Charge transfer with five strictly correlated electrons on 9 sites of a square lattice

A finite lattice model has five electrons, at most one per site. The sites are A (1,0), B (0,1), C (1,1), D (2,1), E (2,2), F (3,2), G (1,3), H (2,3), J (1,4):

    A
  B C D
      E F
    G H
    J

The Coulomb pair energy 100/r is rounded to w = 100, 71, 50, 45, 35, 33, 32, 25 at squared distances r² = 1, 2, 4, 5, 8, 9, 10, 16. For 0 ≤ x ≤ 0.8 the mean occupations are ρ = A 0.3, B 0.2 + x, C 0.5, D 0.7, E 1 − x, F 0.9, G 0.4, H 0.7, J 0.3. A plan is a mixture of configurations (lists of occupied sites) with these means, and V(x) is the least mean repulsion of any plan.

The pair energies are
   B   C   D   E   F  G   H   J
A 71 100  71  45  35 33  32  25
B    100  50  45  32 45  35  32
C        100  71  45 50  45  33
D            100  71 45  50  32
E                100 71 100  45
F                    45  71  35
G                       100 100
H                            71

Lower bounds. For a potential u on the sites, let c be the least of repulsion minus summed u over the 126 configurations. Averaging over a plan gives V(x) ≥ c + Σ u_i ρ_i(x), a line of slope u_B − u_E. Each u below is optimal at the stated x, and a configuration that attains c is in brackets.
1. At x = 0, u = (28, 11, 110, 137, 213, 106, 82, 137, 0) has c = 644 − 594 = 50 (ACEFH) and Σuρ = 598.6 − 202x, so V ≥ 648.6 − 202x.
2. At x = 0.8, u = (39, 47, 120, 100, 124, 51, 65, 85, 0) has c = 498 − 302 = 196 (ABDFG) and Σuρ = 406.5 − 77x, so V ≥ 602.5 − 77x.
3. Lines 1 and 2 cross at x ≈ 0.37, where u = (39, 39, 117, 126, 178, 93, 69, 118, 0) has c = 599 − 500 = 99 (ABDEH) and Σuρ = 538.1 − 139x, so V ≥ 637.1 − 139x.
4. Lines 1 and 3 cross at x ≈ 0.18, where u = (28, 16, 104, 126, 189, 95, 69, 119, 0) has c = 644 − 535 = 109 (ACEFH) and Σuρ = 537.2 − 173x, so V ≥ 646.2 − 173x.
5. Lines 2 and 3 cross at x ≈ 0.56, where u = (39, 47, 120, 121, 166, 85, 65, 106, 0) has c = 599 − 479 = 120 (ABDEH) and Σuρ = 508.5 − 119x, so V ≥ 628.5 − 119x.
6. Lines 1 and 4 cross at x ≈ 0.08, where u = (28, 16, 110, 132, 208, 101, 82, 132, 0) has c = 644 − 579 = 65 (ACEFH) and Σuρ = 583.1 − 192x, so V ≥ 648.1 − 192x.
7. Lines 3 and 4 cross at x ≈ 0.27, where u = (28, 19, 97, 116, 179, 94, 69, 119, 0) has c = 566 − 439 = 127 (ABEFH) and Σuρ = 516.4 − 160x, so V ≥ 643.4 − 160x.
8. Lines 3 and 5 cross at x = 0.43, where u = (39, 43, 117, 122, 170, 89, 65, 110, 0) has c = 599 − 484 = 115 (ABDEH) and Σuρ = 517.3 − 127x, so V ≥ 632.3 − 127x.
9. Lines 2 and 5 cross at x ≈ 0.62, where u = (39, 47, 120, 105, 132, 51, 65, 88, 0) has c = 576 − 388 = 188 (ABDEG) and Σuρ = 420.1 − 85x, so V ≥ 608.1 − 85x.
10. Lines 4 and 7 cross at x ≈ 0.22, where u = (28, 17, 97, 118, 181, 94, 69, 119, 0) has c = 644 − 519 = 125 (ACEFH) and Σuρ = 519.4 − 164x, so V ≥ 644.4 − 164x.
11. Lines 5 and 8 cross at x ≈ 0.48, where u = (39, 46, 120, 122, 167, 86, 65, 107, 0) has c = 599 − 481 = 118 (ABDEH) and Σuρ = 511.6 − 121x, so V ≥ 629.6 − 121x.

Upper bounds. At both ends, and wherever the highest line changes, a plan attains it:
x = 0: 0.3 ADEFG + 0.2 BDEFH + 0.2 CEFHJ + 0.1 CDEFH + 0.1 CDEHJ + 0.1 CEFGH costs 0.3·616 + 0.2·654 + 0.2·616 + 0.1·753 + 0.1·647 + 0.1·698 = 648.6.
Lines 1 and 6, x = 0.5/10 = 0.05: 0.25 ADEFG + 0.25 BDEFH + 0.2 CEFHJ + 0.1 CDEHJ + 0.05 ACEFH + 0.05 CDEFG + 0.05 CDFGH + 0.05 CEFGH costs 0.25·616 + 0.25·654 + 0.2·616 + 0.1·647 + 0.05·644 + 0.05·698 + 0.05·622 + 0.05·698 = 638.5.
Lines 6 and 4, x = 1.9/19 = 0.1: 0.2 ADEFG + 0.2 BDEFH + 0.2 CEFHJ + 0.1 ACEFH + 0.1 BDEFG + 0.1 CDEHJ + 0.1 CDFGH costs 0.2·616 + 0.2·654 + 0.2·616 + 0.1·644 + 0.1·604 + 0.1·647 + 0.1·622 = 628.9.
Lines 4 and 10, x = 1.8/9 = 0.2: 0.3 BDEFG + 0.2 ACEFH + 0.1 ADEHJ + 0.1 BDEFH + 0.1 CDFGH + 0.1 CDFHJ + 0.1 CEFHJ costs 0.3·604 + 0.2·644 + 0.1·571 + 0.1·654 + 0.1·622 + 0.1·553 + 0.1·616 = 611.6.
Lines 10 and 7, x = 1/4 = 0.25: 0.3 BDEFG + 0.25 ACEFH + 0.15 CDFHJ + 0.1 BDEHJ + 0.05 ADFGH + 0.05 BDEFH + 0.05 CDFGH + 0.05 CEFHJ costs 0.3·604 + 0.25·644 + 0.15·553 + 0.1·560 + 0.05·553 + 0.05·654 + 0.05·622 + 0.05·616 = 603.4.
Lines 7 and 3, x = 6.3/21 = 0.3: 0.3 ACEFH + 0.3 BDEFG + 0.2 CDFHJ + 0.1 BDEHJ + 0.1 BDFGH costs 0.3·644 + 0.3·604 + 0.2·553 + 0.1·560 + 0.1·544 = 595.4.
Lines 3 and 8, x = 4.8/12 = 0.4: 0.3 CDFHJ + 0.2 BDEFG + 0.1 ABDEH + 0.1 ABEFH + 0.1 ACEFG + 0.1 BCEFH + 0.1 BDFGH costs 0.3·553 + 0.2·604 + 0.1·599 + 0.1·566 + 0.1·595 + 0.1·644 + 0.1·544 = 581.5.
Lines 8 and 11, x = 2.7/6 = 0.45: 0.2 CDFHJ + 0.15 ACEFG + 0.15 BCEFH + 0.15 BDEFG + 0.1 ABDEH + 0.1 BDFGH + 0.1 BDFHJ + 0.05 ABDFH costs 0.2·553 + 0.15·595 + 0.15·644 + 0.15·604 + 0.1·599 + 0.1·544 + 0.1·479 + 0.05·518 = 575.15.
Lines 11 and 5, x = 1.1/2 = 0.55: 0.25 ACEFG + 0.25 BDFHJ + 0.2 BCDFH + 0.1 BDFGH + 0.05 ABDEH + 0.05 BCEFH + 0.05 BDEFG + 0.05 BDEHJ costs 0.25·595 + 0.25·479 + 0.2·599 + 0.1·544 + 0.05·599 + 0.05·644 + 0.05·604 + 0.05·560 = 563.05.
Lines 5 and 9, x = 20.4/34 = 0.6: 0.3 BCDFH + 0.2 ACEFG + 0.2 BDFHJ + 0.1 ABEFG + 0.1 BDEHJ + 0.1 BDFGH costs 0.3·599 + 0.2·595 + 0.2·479 + 0.1·522 + 0.1·560 + 0.1·544 = 557.1.
Lines 9 and 2, x = 5.6/8 = 0.7: 0.3 BCDFH + 0.2 ABEFG + 0.2 BDFHJ + 0.1 ACEFG + 0.1 BCDHJ + 0.1 BDFGH costs 0.3·599 + 0.2·522 + 0.2·479 + 0.1·595 + 0.1·548 + 0.1·544 = 548.6.
x = 0.8: 0.3 BCDFH + 0.2 ABEFG + 0.1 ABDFG + 0.1 BCDHJ + 0.1 BCFHJ + 0.1 BDFGH + 0.1 BDFHJ costs 0.3·599 + 0.2·522 + 0.1·498 + 0.1·548 + 0.1·499 + 0.1·544 + 0.1·479 = 540.9.
Mixing neighbouring plans attains it in between, so V is exact throughout. Its greatest sag below its end-to-end chord is 13.25, and relative to that the largest gap was 89% with 2 lines, 22% with 3, 19% with 4, 5.1% with 5 or 6, 4.9% with 7 or 8 and 1.1% with 9 or 10.

At a kink two potentials are optimal, so their difference stops a combination of counts n from fluctuating:
x | slope | in every optimal plan
0.05 | −202 → −192 | 2n(B) + n(ACGJ) = 2
0.1 | −192 → −173 | 6n(ABJ) − 7n(GH) − 13n(E) = −14, and also n(EGH) = 2
0.2 | −173 → −164 | n(B) − n(F) − 7n(C) − 8n(DE) = −16, and also n(CDE) = 2
0.25 | −164 → −160 | n(B) − n(DE) = −1
0.3 | −160 → −139 | 21n(BC) + 12n(A) + 11n(D) + n(GJ) = 33, and also n(BC) = 1
0.4 | −139 → −127 | 2n(B) + n(ACJ) − n(EH) = 1
0.45 | −127 → −121 | n(BC) − n(EFH) = −1
0.55 | −121 → −119 | 2n(B) + n(ACGJ) = 3
0.6 | −119 → −85 | 17n(EF) + 9n(H) + 8n(D) = 34, and also n(DEF) = 2
0.7 | −85 → −77 | 8n(E) + 5n(D) + 3n(H) = 8, and also n(DE) = 1
For any bias b between −119 and −85, V(x) − bx is least at x = 0.6.